A Landau-level droplet of seven bosons at L = 6 with contact repulsion: bounds from pair numbers

Seven bosons in the plane are restricted to one Landau level, with orbitals of angular momentum 0, 1, 2, … and total angular momentum L = 6, which leaves 11 states. A pair of relative angular momentum m (even) has the energy V_m = 1 at m = 0 and 0 beyond. Bound the least interaction energy E.

After allowing for any numerical error, bounds are rounded outwards (lower ones down, upper ones up).

The energy is Σ V_m n_m, where n_m ≥ 0 is the mean number of pairs with that m, so conditions on the n_m bound it from below. The m of the 21 pairs sum to 7/2 times the part of L that isn't in the centre of mass, so Σ m n_m ≤ 7·6/2 = 21, a mean m ≤ 1. The optimum, on the convex hull of V_m, is n₀ = 10.5 and n₂ = 10.5, with V₀ = 1 and V₂ = 0, so E ≥ 10.5·1 + 10.5·0 → 10.500.

The guiding-centre structure factor at wave number √x is a mean square. Averaged over directions, that says S(x) = 3.5 exp(x/2) + Σ n_m L_m(x) ≥ 0, with Laguerre's L_m. That optimum satisfies this at all 19 points tried, so nothing is gained.

From above, the best single configuration, in the orbitals 0⁵ 3² (exponents are occupations), has n₀, n₂, …, n₆ ≈ 12.81, 7.69, 0.19, 0.31 and, from all its unrounded n_m, E ≤ 12.813. Diagonalization gives 10.50, 10.50, 0, 0 and E ≤ 10.501. So the pair bound is already sharp, to within 10⁻⁶ before rounding.

For L = 3 to 8, the best of these methods, rerun at each L, put E in [15.750, 15.751], [14.000, 14.001], [12.250, 12.251], [10.500, 10.501], [8.750, 8.751], [7.000, 8.751]. So it falls strictly on reaching L = 4, 5, 6 and 7, where the lowest state can't be a centre-of-mass excitation.